The second electron miniband of a CdZnSe/ZnSe superlattice with eight layers in 20.2 nm

At zero in-plane momentum, an electron's envelope u(z) has H = −(d/dz) p (d/dz) + V, with p = (38.1/m) meV nm² for a relative mass m. These model layers repeat without end:

layer | material | d (nm) | V (meV) | m
1 | ZnSe | 2 | 250 | 0.16
2 | Cd0.3Zn0.7Se | 4 | 0 | 0.14
3 | Cd0.15Zn0.85Se | 1.5 | 120 | 0.15
4 | ZnSe | 1.5 | 250 | 0.16
5 | Cd0.3Zn0.7Se | 4 | 0 | 0.14
6 | Cd0.15Zn0.85Se | 1.2 | 120 | 0.15
7 | ZnSe | 2 | 250 | 0.16
8 | Cd0.3Zn0.7Se | 4 | 0 | 0.14

Enclose miniband 2 for all Bloch vectors, in meV.

All bounds are rounded outwards (lower ones down, upper ones up). Widths, gaps and percentages come from the printed bounds.

A free (Neumann) cut lets u jump, so it can only lower the levels. A hard (Dirichlet) one forces u = 0, and can only raise them. Neither leaves any dependence on the Bloch vector. Cutting all eight interfaces leaves boxes with levels V + p(jπ/d)², from j = 0 if free and j = 1 if hard. Here p ≈ 238.13, 272, 254, 238.13, 272, 254, 238.13, 272 and pπ²/d² ≈ 588, 168, 1114, 1045, 168, 1741, 588, 168. Rounded outwards, the free levels start 0, 0, 0 and the hard ones 168, 168, 168.

Cutting through the middles of layers 1, 4 and 7 leaves three wells.

between layers | lowest free levels ≥ | lowest hard levels ≤
1 and 4 | 52.2, 178.7 | 67.0, 252.4
4 and 7 | 50.0, 182.4 | 70.8, 268.2
7 and 1 | 55.2 | 82.0

Sorted, these put miniband 2 in [52.2, 70.8] and miniband 3 above 55.2, which doesn't separate them.

Each level is certified by a count. A layer's solution with end values u and w gives ⟨H − E⟩ = a(u² + w²) − 2buw, where q = √(|E − V|/p), a = pq cot qd and b = pq/sin qd (hyperbolic if E < V). Adding these forms gives an exact Schur complement, a cyclic matrix in which neighbouring interfaces couple by −b (the last by +b if u is antiperiodic). So the levels below E number Σ ⌊qd/π⌋, over layers with E > V, plus that matrix's negative pivots (Wittrick–Williams).

By Floquet theory the bottom of miniband 2 is the second antiperiodic level. At E = 58.8, with p and q unrounded in the later columns:

layer | E − V | q | qd | a | b
1 | −191.2 | 0.8961 | 1.792 | 225.560 | 73.128
2 | 58.8 | 0.4648 | 1.859 | −37.543 | 131.953
3 | −61.2 | 0.4909 | 0.736 | 198.882 | 154.949
4 | −191.2 | 0.8961 | 1.344 | 244.514 | 119.406
5 | 58.8 | 0.4648 | 1.859 | −37.543 | 131.953
6 | −61.2 | 0.4909 | 0.589 | 235.599 | 199.905
7 | −191.2 | 0.8961 | 1.792 | 225.560 | 73.128
8 | 58.8 | 0.4648 | 1.859 | −37.543 | 131.953

From the interface before layer 1, the diagonal is 188.017, 188.017, 161.339, 443.396, 206.971, 198.056, 461.159, 188.017 and the corner entry 131.953. These rounded entries have pivots 188, 160, 52.2, −16.3, 1081, 182, 242, 0.69, of the same signs as the exact ones, so the count is 0 + 1 = 1 and the bottom is above 58.8.

The top of miniband 2 is the second periodic level. At E = 63.2:

layer | E − V | q | qd | a | b
1 | −186.8 | 0.8857 | 1.771 | 223.475 | 73.886
2 | 63.2 | 0.4819 | 1.928 | −48.888 | 139.962
3 | −56.8 | 0.4729 | 0.709 | 196.824 | 155.925
4 | −186.8 | 0.8857 | 1.329 | 242.730 | 120.151
5 | 63.2 | 0.4819 | 1.928 | −48.888 | 139.962
6 | −56.8 | 0.4729 | 0.567 | 233.913 | 200.719
7 | −186.8 | 0.8857 | 1.771 | 223.475 | 73.886
8 | 63.2 | 0.4819 | 1.928 | −48.888 | 139.962

From the interface before layer 1, the diagonal is 174.587, 174.587, 147.936, 439.554, 193.842, 185.025, 457.388, 174.587 and the corner entry −139.962. These rounded entries have pivots 175, 143, 11.3, −1721, 202, 88.2, 0.39, −445, of the same signs as the exact ones, so the count is 0 + 2 = 2 and the top is below 63.2.

Bisecting on the same count gives the levels for each choice of cut:

cut at | bottom ≥ | top ≤ | excess over the last row's width | time
every interface | 0 | 168 | 3762% | –
every barrier | 52.2 | 70.8 | 328% | 0.3 s
middle of layer 1 only | 58.40 | 66.77 | 92% | 0.1 s on average
middle of layer 2 only | 57.6 | 68.1 | 141% | –
middle of layer 3 only | 57.60 | 65.25 | 76% | –
middle of layer 4 only | 54.9 | 66.4 | 164% | –
middle of layer 5 only | 54.8 | 70.1 | 252% | –
middle of layer 6 only | 56.4 | 70.1 | 215% | –
middle of layer 7 only | 58.68 | 63.53 | 11% | –
middle of layer 8 only | 58.81 | 63.46 | 6.9% | –
no cut | 58.82 | 63.17 | – | 0.1 s

The free cut in layer 4 loses about 3.9 at the bottom. Adding γu² just after it and subtracting γu² just before it changes nothing in the uncut crystal, but makes the bound 57.36 at γ = 140, 58.82 at γ = 290 and 58.09 at γ = 570 meV nm. These γ are chosen from the uncut crystal's edge state, as about half, once and twice its p(du/dz)/u ≈ 286 there.

With no cut, the bottom is also at most 58.83 and the top at least 63.16, so the width lies in [4.33, 4.35]. Miniband 1 ends in [54.76, 54.77], so the gap below lies in [4.05, 4.07]. Miniband 3 starts in [70.16, 70.17], so the gap above lies in [6.99, 7.01].